Coupled CH₃ tops in 2,3-dimethylpyrazine

In 2,3-dimethylpyrazine (SMILES Cc1nccnc1C), top 1 is a CH₃ on C and top 2 a CH₃ on C. Let φᵢ be top i's angle from the potential's minimum, right-handed about the bond that points out to it. With pᵢ = −i∂/∂φᵢ, yᵢ = 1 − cos 3φᵢ and sᵢ = sin 3φᵢ, the model on the torus is, in cm⁻¹,

H = 5.36p₁² + 5.36p₂² + 0.11p₁p₂ + 152y₁ + 152y₂ + 39y₁y₂ − 65s₁s₂.

The potential was fitted to MP2/def2-TZVP energies of relaxed structures (rms error 8 cm⁻¹), and the kinetic terms come from the moments of inertia; the rounded numbers define H. Each pᵢ is conserved modulo 3. Let E(σ₁,σ₂) be the lowest level with pᵢ ≡ σᵢ, and bound E(0,0), E(1,0), E(1,1) and E(1,−1) well enough to order them. All claims are about this model, not about experiment.

Bounds, including derived ones and the separated tops' levels, are rounded outwards (lower ones down, upper ones up), unless marked ≈. The percentage comes from the printed numbers.

First separate the tops, using 0.11p₁p₂ ≥ −0.055(p₁² + p₂²), 39y₁y₂ ≥ 0 and −65s₁s₂ ≥ −32.5(s₁² + s₂²). Then H ≥ h₁ + h₂, with h₁ = 5.305p₁² + 152y₁ − 32.5s₁² and h₂ the same for top 2. Plane waves with a bounded tail give their two lowest levels from below: h₁ has 47.182 and 142.616 for σ = 0, and 47.228 and 141.664 for σ = ±1. The sum of the two tops' lowest levels bounds a sector's lowest level. The smaller sum with one top excited, β, bounds its next level.

sector | separable bound | β
(0,0) | 94.364 | 189.798
(1,0) | 94.41 | 188.846
(1,1) | 94.456 | 188.892
(1,−1) | 94.456 | 188.892

Against the upper bound E(0,0) ≤ 114.596042 found below, this is 20.2 too low (18% of E(0,0), in 300 ms), whereas the product state closest to the last Ritz vector below gives E(0,0) ≤ 116.3, 1.7 higher. Switching on one coupling at a time (uncertified), 0.11p₁p₂ moves the level by −0.0014 and leaves a slack of 0.55; 39y₁y₂ moves the level by 1.5 and leaves a slack of 1.5; −65s₁s₂ moves the level by −1.6 and leaves a slack of 18.

In waves with pᵢ = σᵢ + 3kᵢ, the diagonal is the kinetic energy plus 343, and the elements for a step in (p₁, p₂) are −95.5 for ±(3, 0), −95.5 for ±(0, 3), 26 for ±(3, 3) and −6.5 for ±(3, −3). Keep |kᵢ| ≤ M. The Ritz vector's mean and variance, evaluated exactly, go into Temple's inequality with β. In the table it first beats the separable bound at M = 2, where it is 115.409 − 429.95/(189.798 − 115.409) ≈ 109.63 for E(0,0). Differences between sectors are taken before the levels' bounds are rounded.

M | E(0,0) | E(1,0) − E(0,0) | E(1,1) − E(1,−1) | time
1 | [31, 135] | [−111, 106] | [−123, 124] | 7 ms
2 | [109.6, 115.5] | [−7, 7] | [−9, 9] | 20 ms
3 | [114.46, 114.61] | [−0.18, 0.18] | [−0.30, 0.30] | 30 ms
4 | [114.5948, 114.5962] | [0.0283, 0.0320] | [−0.0035, 0.0034] | 50 ms
5 | [114.596036, 114.596042] | [0.030597, 0.030614] | [−2.2×10⁻⁵, 1.4×10⁻⁵] | 60 ms
6 | [114.596041, 114.596042] | [0.030608, 0.030609] | [−4.078×10⁻⁶, −3.992×10⁻⁶] | 90 ms
7 | [114.596041, 114.596042] | [0.030608, 0.030609] | [−4.0351×10⁻⁶, −4.0349×10⁻⁶] | 100 ms

The sign of E(1,0) − E(0,0) is fixed at M = 4 and the sign of E(1,1) − E(1,−1) is fixed at M = 6. The last row's bounds also put E(1,1) − E(1,0) in [0.030622, 0.030623], so the order in 2,3-dimethylpyrazine is E(0,0) < E(1,0) < E(1,1) < E(1,−1). The splitting E(1,0) − E(0,0) is 917.60 to 917.64 MHz. For independent tops the splittings would add; here the mean of E(1,±1) departs from that by an amount in [1.62×10⁻⁵, 1.63×10⁻⁵]. Alone, and uncertified, 0.11p₁p₂ would make E(1,1) − E(1,−1) equal to 3.7×10⁻⁶, and −65s₁s₂ to 7.0×10⁻⁷.

Gaps and ratios use the printed bounds unless stated. Intermediate decimals and uncertified values are each rounded from full precision. The conclusions use the row M = 7.